Casimir inequalities for a spin-½ Heisenberg strip with three sites, one triangle and one square per cell

Each cell n ∈ ℤ has spins aₙ, bₙ and cₙ of length ½ (ħ = 1), and

H = Σₙ [−aₙ·bₙ − aₙ·cₙ − cₙ·bₙ₊₁ + 4 aₙ·bₙ₊₁ − bₙ·cₙ₊₁ − cₙ·aₙ₊₂].

Bound the ground-state energy per cell, e, in exact rationals by adding angular momenta.

Bounds and percentage ranges are rounded outwards (lower ends down, upper ends up), but a fraction's decimal after ≈ is rounded to the nearest. The gap and percentages come from the printed bounds.

Averaged over n, let x = ⟨aₙ·bₙ⟩, y = ⟨aₙ·cₙ + cₙ·bₙ₊₁⟩/2, z = ⟨aₙ·bₙ₊₁⟩ and u = ⟨bₙ·cₙ₊₁ + cₙ·aₙ₊₂⟩/2, so that e = −x − 2y + 4z − 2u. A block here is two groups of spins, with one coupling inside each and one between them. The pairs in a group of total length A add up to [A(A + 1) − Σs(s + 1)]/2, and groups of lengths A ≥ B have a scalar product in [−B(A + 1), AB]. A block's lowest level, averaged over its images under the lattice's symmetries, is a linear inequality on the means, and a linear program combines these.

Single bonds give x ≤ 1/4, y ≤ 1/4, z ≥ −3/4 and u ≤ 1/4, so e ≥ −1/4 − 1/2 − 3 − 1/2 = −17/4 = −4.25.

Blocks of three spins:
- With a₁ + b₂ of length 0 or 1, −2 c₁·(a₁ + b₂) + a₁·b₂ is at least 0 − 3/4 = −3/4 or −1 + 1/4 = −3/4, so −4y + z ≥ −3/4 (the last optimum had −7/4).
Then e = −x + (1/2)(−4y + z) + (7/2)z − 2u ≥ −1/4 − 3/8 − 21/8 − 1/2 = −15/4 = −3.75. An optimal point is x = 1/4, y = 0, z = −3/4, u = 1/4. Such blocks of four, five or six gain nothing in x, y, z and u alone.

Bring in the uncoupled p = ⟨bₙ·aₙ₊₁⟩, q = ⟨aₙ·aₙ₊₂ + bₙ·bₙ₊₂⟩/2 and r = ⟨aₙ·bₙ₊₂⟩, which must cancel in the end:
- With a₁ + a₂ + b₂ + b₃ of length 0, 1 or 2, −2 b₁·(a₁ + a₂ + b₂ + b₃) + a₁·a₂ + a₁·b₂ + a₁·b₃ + a₂·b₂ + a₂·b₃ + b₂·b₃ is at least 0 − 3/2 = −3/2, −1 − 1/2 = −3/2 or −2 + 3/2 = −1/2, so −x + 2z − 2p − 2q + r ≥ −3/2.
- With b₁ + b₃ of length 0 or 1, −2 a₁·(b₁ + b₃) + b₁·b₃ is at least 0 − 3/4 = −3/4 or −1 + 1/4 = −3/4, so −2x + q − 2r ≥ −3/4.
- With a₁ + c₁ of length 0 or 1, −2 a₃·(a₁ + c₁) + a₁·c₁ is at least 0 − 3/4 = −3/4 or −1 + 1/4 = −3/4, so y − 2u − 2q ≥ −3/4.
- (a₁ + b₂ + a₃)² ≥ 3/4 (spin ½ or more) puts its three pairs' sum at or above (3/4 − 3×3/4)/2, so z + p + q ≥ −3/4.
Then e = (1/2)(−x + 2z − 2p − 2q + r) + (1/4)(−2x + q − 2r) + (17/32)(−4y + z) + (1/8)(y − 2u − 2q) + (47/32)z + (z + p + q) − (7/4)u ≥ −3/4 − 3/16 − 51/128 − 3/32 − 141/128 − 3/4 − 7/16 = −119/32 ≈ −3.7188. An optimal point is x = 7/32, y = 0, z = −3/4, u = 1/4, p = −1/8, q = 1/8, r = 7/32.

Bring in the uncoupled t = ⟨bₙ·aₙ₊₃⟩, which must cancel in the end:
- With b₁ + a₂ + c₂ of length ½ or 3/2, −3 a₄·(b₁ + a₂ + c₂) + b₁·a₂ + b₁·c₂ + a₂·c₂ is at least −3/4 − 3/4 = −3/2 or −9/4 + 3/4 = −3/2, so y − 2u + p − 3q − 3t ≥ −3/2.
- With b₁ + a₄ of length 0 or 1, −2 c₂·(b₁ + a₄) + b₁·a₄ is at least 0 − 3/4 = −3/4 or −1 + 1/4 = −3/4, so −4u + t ≥ −3/4.
Then e = (1/2)(−x + 2z − 2p − 2q + r) + (1/4)(−2x + q − 2r) + (33/64)(−4y + z) + (1/16)(y − 2u + p − 3q − 3t) + (99/64)z + (15/16)(z + p + q) − (9/8)u + (3/16)(−4u + t) ≥ −3/4 − 3/16 − 99/256 − 3/32 − 297/256 − 45/64 − 9/32 − 9/64 = −237/64 ≈ −3.7031. An optimal point is x = 13/64, y = 0, z = −3/4, u = 1/4, p = −1/16, q = 1/16, r = 13/64, t = 1/4.

All two-group blocks of up to six among nine consecutive spins (ordered a₁, b₁, c₁, a₂, …), with 16 unknowns, stay at −237/64. The uncoupled p, q, r and t were picked with hindsight, by trying subsets of the means in this program's certificate.

From above, take products of blocks in which two groups at full length are coupled to their least total spin. The projection theorem gives the moments, and a bond between blocks has their product. Periods of 1, 2 and 3 cells were searched.
- Single spins, repeated every three cells: point a₁, c₁, c₂, a₃, b₃ up and b₁, a₂, b₂, c₃ down. Then x = (−1/4 + 2×1/4)/3 = 1/12, y = (3×1/4 − 3×1/4)/6 = 0, z = −1/4 and u = (−1/4 + 5×1/4)/6 = 1/6, so e ≤ −17/12 ≈ −1.4167.
- Pairs, repeated every cell: couple a₁ with b₂ to a singlet, so that ⟨a₁·b₂⟩ = −3/4; point c₁ up. Then x = 0, y = 0, z = −3/4 and u = 0, so e ≤ −3.
- Up to four spins: nothing lower was found.

Numerically, weighted clusters of 13 spins certify e ≥ −3.181 (2 s for the best cluster tried), and a matrix-product state of bond dimension 32 certifies e ≤ −3.125 (3 s). The gap between the rational bounds −237/64 and −3 is 0.70313, about 23% of |e| ≈ 3.125. By the numerical bounds, the rational lower bound's own error is 74 to 83% of that gap.

The matrix-product state has x = 0.048, y = 0.002, z = −0.722, u = 0.092, p = −0.001, q = 0.001, r = 0.047 and t = 0.012 (uncertified). Its excess over −237/64 is the sum of each inequality's slack times its multiplier:

inequality | slack | multiplier | product
−x + 2z − 2p − 2q + r ≥ −3/2 | 0.055 | 1/2 | 0.028
−2x + q − 2r ≥ −3/4 | 0.561 | 1/4 | 0.140
−4y + z ≥ −3/4 | 0.020 | 33/64 | 0.010
y − 2u + p − 3q − 3t ≥ −3/2 | 1.278 | 1/16 | 0.080
z ≥ −3/4 | 0.028 | 99/64 | 0.043
z + p + q ≥ −3/4 | 0.028 | 15/16 | 0.026
u ≤ 1/4 | 0.158 | 9/8 | 0.178
−4u + t ≥ −3/4 | 0.394 | 3/16 | 0.074

These products, from the rounded means, add up to 0.579.

With coupling J on the x, y and u bonds, e = Jx + 2Jy + 4z + 2Ju. Leaving out the uncoupled pairs, the inequalities above give:

J | optimal x, y, z, u | e ≥
−16 to −8 | 1/4, 1/4, 1/4, 1/4 | 1 + (5/4)J
−8 to 0 | 1/4, 0, −3/4, 1/4 | −3 + (3/4)J